Error bounds on the number of promoted electrons in BeCl₂

BeCl₂ is linear, in the order Cl–Be–Cl along z. It has Cl–Be = 1.81 Å. Ĥ is the Coulomb Hamiltonian of 12 electrons (26 more are frozen) in 10 orbitals: 6σg² 5σu² 2πu⁴ 2πg⁴ of Hartree–Fock (RHF) in cc-pVDZ, and the span of their 4 most occupied MP2 natural virtuals. Its rounded integrals define a finite-basis problem, not the continuum one. Energies are in mEh, with totals counted from E(RHF) = −933.808 Eh. The Fock levels are 6σg −564 (88% on Cl), 5σu −546 (89% on Cl), 2πu −492 (87% on Cl), 2πg −470 (100% on Cl), 3πu 431, 7σg 529 and 6σu 590. Percentages are uncertified weights of orbitals on sets of like atoms and, below, of vectors in excitations i → a of the RHF determinant (only the largest are listed).

ψ is the lowest of 1844 ¹Ag states (in D₂h), and A is the number of promoted electrons, the total occupation of the orbitals that RHF leaves empty. Operators are projected on these states. Enclose ⟨A⟩ in ψ from the means E, a and standard deviations σ, Δ of Ĥ, A in trial states φ: configuration interaction truncated by excitation rank. A sharp floor under the second level may be used. Bounds are rounded outwards. Widths are taken from the printed bounds; other table entries, intermediate steps and diagnostics use unrounded values.

As an exception, ratios quoted in the text come from the printed numbers. Bounds on sin θ are rounded up, and the worst-case cos θ down.

The one-electron matrix of A has the rounded eigenvalues 0 (×6), 1 (×4). Filling the unrounded ones from either end with 6 pairs gives A₋ = 0 ≤ A ≤ A₊ = 8. The determinant is an eigenstate of A, with Δ = 0, and its σ² = 304² is 14% 6σg 2πu → 3πu 7σg, 14% 5σu 2πu → 3πu 6σu and 13% 6σg 5σu → 7σg 6σu. The second ¹Ag level (97% 2πu → 3πu), rounded down, is β = 602. A verified Cholesky factorization of Ĥ − β plus a rank-one term proves that only ψ lies below it (this step needs the whole matrix, and is not timed below).

Write ψ = φ cos θ + χ sin θ, with χ ⊥ φ. Any admixture of levels above β adds to the spread of φ's energy, so (Temple, Eckart) tan θ ≤ σ/(β − E), which for CISD is 68.02/(602 + 51.0): at worst, sin θ = 0.1037 and cos θ = 0.9946. If B ⪰ 0 has mean b in φ, Cauchy–Schwarz gives ⟨B⟩ ≥ ⟨ψ|B|φ⟩²/b ≥ (b cos θ − Δ sin θ)²/b for a positive bracket (Weinhold). Here a = 0.055 and Δ = 0.3274. For B = A the bracket is 0.055×0.9946 − 0.3274×0.1037 = 0.021, which adds next to nothing to A₋. For B = 8 − A the bracket is 7.945×0.9946 − 0.3274×0.1037 = 7.868, so ⟨A⟩ ≤ 8 − 7.868²/7.945 ≈ 0.21.

The same steps for each trial state, with the milliseconds taken to find it, give:
φ | dimension | ms | E | σ | a | Δ | sin θ ≤ | lower | upper
RHF | 1 | <0.1 | 0.0 | 304 | 0.000 | 0 | 0.451 | A₋ | 1.63
CISD | 55 | 0.5 | −51.0 | 68.0 | 0.055 | 0.327 | 0.104 | A₋ | 0.21
CISDT | 243 | 3 | −51.2 | 62.8 | 0.056 | 0.330 | 0.0957 | 0.01 | 0.20
CISDTQ | 745 | 39 | −52.4 | 9.21 | 0.060 | 0.345 | 0.0141 | 0.050 | 0.071
CISDTQ5 | 1317 | 210 | −52.4 | 6.58 | 0.060 | 0.345 | 0.0101 | 0.053 | 0.068
CISDTQ56 | 1715 | 470 | −52.4 | 0.650 | 0.0598 | 0.345 | 0.000994 | 0.0591 | 0.0606

Every other configuration has A ≥ 1, so the RHF determinant has a weight of at least 0.9394 in ψ. The width at CISDTQ56 is 2.5% of 0.0598, the distance from RHF's 0 to the uncertified true 0.0598.

Diagonalization (uncertified) gives E₀ = −52.41 and ⟨A⟩ = 0.05983, and locates the slack. For some of the trial states, the table compares the bound on sin θ that an exact E₀ would allow with the true value, and then shows what the error χ is made of and how much it changes ⟨A⟩:
φ | E − E₀ | Eckart's √((E − E₀)/(β − E₀)) | true sin θ | χ | cosine of χ and (A − a)φ | linear term, sin 2θ ⟨χ, Aφ⟩ | ⟨A⟩ − a
CISD | 1.4 | 0.047 | 0.022 | 77% quadruples | 0.21 | 0.0029 | 0.0046
CISDT | 1.2 | 0.043 | 0.019 | 95% quadruples | 0.19 | 0.0025 | 0.0039
CISDTQ | 0.018 | 0.0053 | 0.0020 | 53% 5-fold excitations | 0.057 | 7.9×10⁻⁵ | 0.00010
CISDTQ5 | 0.0089 | 0.0037 | 0.0014 | 98% 6-fold excitations | 0.042 | 3.9×10⁻⁵ | 5.1×10⁻⁵
CISDTQ56 | 7.0×10⁻⁵ | 0.00033 | 0.00011 | 81% 7-fold excitations | 0.0062 | 4.7×10⁻⁷ | 5.5×10⁻⁷

At CISDT, the bound on sin θ is 5.0 times the truth: it allows for an error only 654 above E₀, while the root-mean-square excitation is 3240. For CISDT, (A − a)φ is 96% doubles and χ mainly quadruples, and taking the two as parallel overstates the linear term 5.3-fold.

With CISDTQ56's sin θ ≤ 0.000994, other observables are bounded too:
observable | range | RHF | a | Δ | lower | upper
inverse-distance sum at Cl, Σ1/r over the active electrons, with r measured from the Cl nucleus, averaged over the 2 such atoms (in a₀⁻¹) | [4.34, 5.49] | 5.0745 | 5.06863 | 0.171 | 5.06829 | 5.06898
occupation of 3πu, the number of electrons in that shell | [0, 4] | 0 | 0.02621 | 0.197 | 0.02582 | 0.02661

Varying Cl–Be, with new orbitals, CISDTQ56 gives:
Cl–Be | β − E | σ | sin θ ≤ | range | a | Δ | lower | upper
1.60 Å | 647 | 0.605 | 0.000936 | [0, 8] | 0.0577 | 0.339 | 0.0570 | 0.0584
1.81 Å | 654 | 0.650 | 0.000994 | [0, 8] | 0.0598 | 0.345 | 0.0591 | 0.0606
2.10 Å | 610 | 0.851 | 0.00140 | [0, 8] | 0.0683 | 0.368 | 0.0672 | 0.0694
2.40 Å | 453 | 1.20 | 0.00266 | [0, 8] | 0.0915 | 0.424 | 0.0892 | 0.0938
2.90 Å | 208 | 1.83 | 0.00880 | [0, 8] | 0.210 | 0.624 | 0.199 | 0.222

So ⟨A⟩ rises at each step from 1.60 Å to 2.90 Å.